Handy–Bessis bounds for the potential −1/r − 0.5r + 0.25r² (two dimensions, ℓ = 0)

A particle in two dimensions has H = p² + V(r), with V = −1/r − 0.5r + 0.25r² and ħ = 2m = 1. Its angular momentum is ℓ = 0. Bound the lowest level of this sector, E₀.

Bounds, including derived ones, are rounded outwards (lower ones down, upper ones up). Widths come from the printed numbers.

The reduced radial function u obeys −u″ + Uu = Eu, with U = −0.25r⁻² − r⁻¹ − 0.5r + 0.25r², and vanishes at the origin like √r. The lowest state has no node, so μₜ = ∫rᵗ Gu dr, with G = √r, are the moments of a positive measure. For a test function Gh, (H − E)Gh = GR with
  R = −h″ − r⁻¹h′ + (0.25r² − 0.5r − r⁻¹ − E)h.
At E = E₀, ∫GRu dr = 0. Taking h = rᵗ gives
  0.25μₜ₊₂ − 0.5μₜ₊₁ − Eμₜ − μₜ₋₁ − t²μₜ₋₂ = 0
With μ₀ = 1, in terms of E, μ₁ and μ₋₁,
  μ₂ = 4E + 2μ₁ + 4μ₋₁
  μ₃ = 4 + 8E + 4μ₁ + 4Eμ₁ + 12μ₋₁
  μ₄ = 24 + 16E + 16E² + 12μ₁ + 16Eμ₁ + 24μ₋₁ + 16Eμ₋₁
  μ₅ = 48 + 64E + 64E² + 68μ₁ + 48Eμ₁ + 16E²μ₁ + 64μ₋₁ + 80Eμ₋₁

Their Hankel matrix must be positive, also when weighted by r⁻¹. For instance,
  μ₂ − μ₁² = 4E + 2μ₁ + 4μ₋₁ − μ₁² ≥ 0
  μ₁μ₃ − μ₂² = −16E² + 4μ₁ − 8Eμ₁ − 32Eμ₋₁ + 4Eμ₁² − 4μ₁μ₋₁ − 16μ₋₁² ≥ 0
Where that fails, some h has R > 0, which the integral above forbids at E₀. At E = −1.5,
  h = r⁴ − 10r³ + 40r² − 80r + 78
  h′ = 4r³ − 30r² + 80r − 80
  h″ = 12r² − 60r + 80
  R = 0.25r⁶ − 3r⁵ + 16.5r⁴ − 56r³ + 113.5r² − 109r + 37 + 2r⁻¹
R is positive for r > 0, with minimum 1.2 at r ≈ 0.988. As h > 0 too, the local energy E + R/h exceeds E, and E₀ > −1.5 (Barta).
At E = −0.9,
  h = r⁴ + 1000r³ − 10000r² + 37000r − 47000
  h′ = 4r³ + 3000r² − 20000r + 37000
  h″ = 12r² + 6000r − 20000
  R = 0.25r⁶ + 249.5r⁵ − 2999.1r⁴ + 15149r³ − 40266r² + 57800r − 39300 + 10000r⁻¹
R is positive for r > 0, with minimum 230 at r ≈ 0.723. Here h changes sign at r ≈ 2.75. Kept only where h < 0, so that hR < 0, the test function is a trial state of energy below E, so E₀ < −0.9.
The table has the best bounds found as more moments are used, each with an exactly checked h. Diagonalization guides the search for E. The interval's width is relative to the first excitation energy in this sector, E₁ − E₀ ≈ 2.07.

moments up to | matrix size | E₀ | width | seconds
r² | 2 | none | — | 0.01
r⁴ | 3 | ≥ −3.3 | — | 0.03
r⁶ | 4 | [−1.37, −0.94] | 0.21 | 0.03
r⁸ | 5 | [−1.184, −1.08] | 0.050 | 0.03
r¹⁰ | 6 | [−1.1540, −1.142] | 0.0058 | 0.04
r¹² | 7 | [−1.15159, −1.1503] | 6.2×10⁻⁴ | 0.05
r¹⁴ | 8 | [−1.15121, −1.15099] | 1.1×10⁻⁴ | 0.05
r¹⁶ | 9 | [−1.1511569, −1.151145] | 5.7×10⁻⁶ | 0.07
r²⁰ | 11 | [−1.15115480, −1.15115449] | 1.5×10⁻⁷ | 0.09

With moments up to r⁸: without the matrix weighted by r⁻¹, only E₀ ≥ −1.184 is found. Any positive factor may multiply both the measure and the test function, which changes the recursion. With moments up to r⁸, and factors scaled to the diagonalized state's size:

factor | E₀ | width
exp(−0.5r) | [−1.1517, −1.145] | 0.0032
exp(−r) | [−1.1536, −1.1499] | 0.0018
exp(−3r) | [−1.1528, −1.116] | 0.018
exp(−0.2r²) | [−1.169, −1.113] | 0.027
exp(−0.4r²) | ≤ −1.138 | —
exp(−r²) | ≤ −1.07 | —

With the factor exp(−r),
  R = −h″ + (2 − r⁻¹)h′ + (0.25r² − 0.5r − 1 − E)h
  0.25μₜ₊₂ − 0.5μₜ₊₁ − [1 + E]μₜ + 2tμₜ₋₁ − t²μₜ₋₂ = 0
At E = −1.163,
  h = r⁴ − 7r³ + 7r² − r + 130
  h′ = 4r³ − 21r² + 14r − 1
  h″ = 12r² − 42r + 14
  R = 0.25r⁶ − 2.25r⁵ + 5.413r⁴ + 3.109r³ − 23.859r² + 25.837r − 8.81 + r⁻¹
R is positive for r > 0, with minimum 0.22 at r ≈ 0.266. Also h > 0, so E₀ > −1.163.
At E = −1.11,
  h = r⁴ + 2000r³ − 1400r² − 100r − 47000
  h′ = 4r³ + 6000r² − 2800r − 100
  h″ = 12r² + 12000r − 2800
  R = 0.25r⁶ + 499.5r⁵ − 1349.89r⁴ + 903r³ + 130r² − 111r + 230 + 100r⁻¹
R is positive for r > 0, with minimum 370 at r ≈ 1.29. Here h changes sign at r ≈ 3.12, so E₀ < −1.11.

moments up to | E₀ with this factor | width | seconds
r² | none | — | 0.2
r⁴ | [−1.26, −1.02] | 0.12 | 0.02
r⁶ | [−1.160, −1.124] | 0.017 | 0.02
r⁸ | [−1.1536, −1.1499] | 0.0018 | 0.03
r¹⁰ | [−1.15125, −1.15068] | 2.8×10⁻⁴ | 0.04
r¹² | [−1.15122, −1.151145] | 3.6×10⁻⁵ | 0.05
r¹⁴ | [−1.1511560, −1.151145] | 5.3×10⁻⁶ | 0.05
r¹⁶ | [−1.1511558, −1.15115452] | 6.2×10⁻⁷ | 0.06
r²⁰ | [−1.15115476, −1.15115474] | 9.7×10⁻⁹ | 0.1

E₀ is concave in the coefficient of r in V, with slope ⟨r⟩. The same method gives E₀ ≥ −1.2428995 at −0.6 and E₀ ≥ −1.0623245 at −0.4. The chords to E₀ ≤ −1.15115474 at −0.5 put ⟨r⟩ in [0.888, 0.918], and diagonalization gives 0.902.

Perturbation theory about the Coulomb potential −1/r, whose lowest state is √r exp(−r), multiplies that state by 1 + h₁ + h₂ + …, with
  h₁ = (3r² − 4r³)/96
  h₂ = (1755r² + 780r³ + 315r⁴ + 24r⁵ + 80r⁶)/92160
Its partial sums, of the terms as rounded, compare with the best bounds on E₀ as follows.

order | energy term | sum | (sum − nearer bound)/(E₁ − E₀)
0 and 1 | −1.125 | −1.1250 | 0.013
2 | −39/512 ≈ −0.0762 | −1.2012 | −0.024
3 | 4035/16384 ≈ 0.2463 | −0.9549 | 0.095
4 | ≈ −1.4970 | −2.4519 | −0.63
5 | ≈ 14.3769 | 11.9250 | 6.3
6 | ≈ −199.2487 | −187.3237 | −90

Let E* be the lowest level for ℓ = 1. With test functions r^(3/2) exp(−r) h,
  R = −h″ + (2 − 3r⁻¹)h′ + (0.25r² − 0.5r − 1 + 2r⁻¹ − E)h
  0.25μₜ₊₂ − 0.5μₜ₊₁ − [1 + E]μₜ + 2(t + 1)μₜ₋₁ − t(t + 2)μₜ₋₂ = 0
  μ₂ = 4 + 4E + 2μ₁ − 8μ₋₁
  μ₃ = −8 + 8E + 8μ₁ + 4Eμ₁ − 4μ₋₁
  μ₄ = 32 + 48E + 16E² + 16Eμ₁ − 40μ₋₁ − 32Eμ₋₁
At E = 0.38,
  h = r⁴ − 9r³ + 20r² + r + 32
  h′ = 4r³ − 27r² + 40r + 1
  h″ = 12r² − 54r + 40
  R = 0.25r⁶ − 2.75r⁵ + 8.12r⁴ + 12.67r³ − 116.1r² + 237.62r − 200.16 + 61r⁻¹
R is positive for r > 0, with minimum 0.11 at r ≈ 2.29. Also h > 0, so E* > 0.38.
At E = 0.43,
  h = r⁶ − 14r⁵ + 63r⁴ − 80r³ + 26r² − 312r − 391
  h′ = 6r⁵ − 70r⁴ + 252r³ − 240r² + 52r − 312
  h″ = 30r⁴ − 280r³ + 756r² − 480r + 52
  R = 0.25r⁸ − 4r⁷ + 21.32r⁶ − 17.48r⁵ − 259.59r⁴ + 1143.4r³ − 2130.93r² + 1997.66r − 896.87 + 154r⁻¹
R is positive for r > 0, with minimum 0.33 at r ≈ 1.62. Here h changes sign at r ≈ 5.11, so E* < 0.43.
Moments up to r²⁰ put E* in [0.42240227, 0.42240259], and E* − E₀ in [1.57355701, 1.57355735].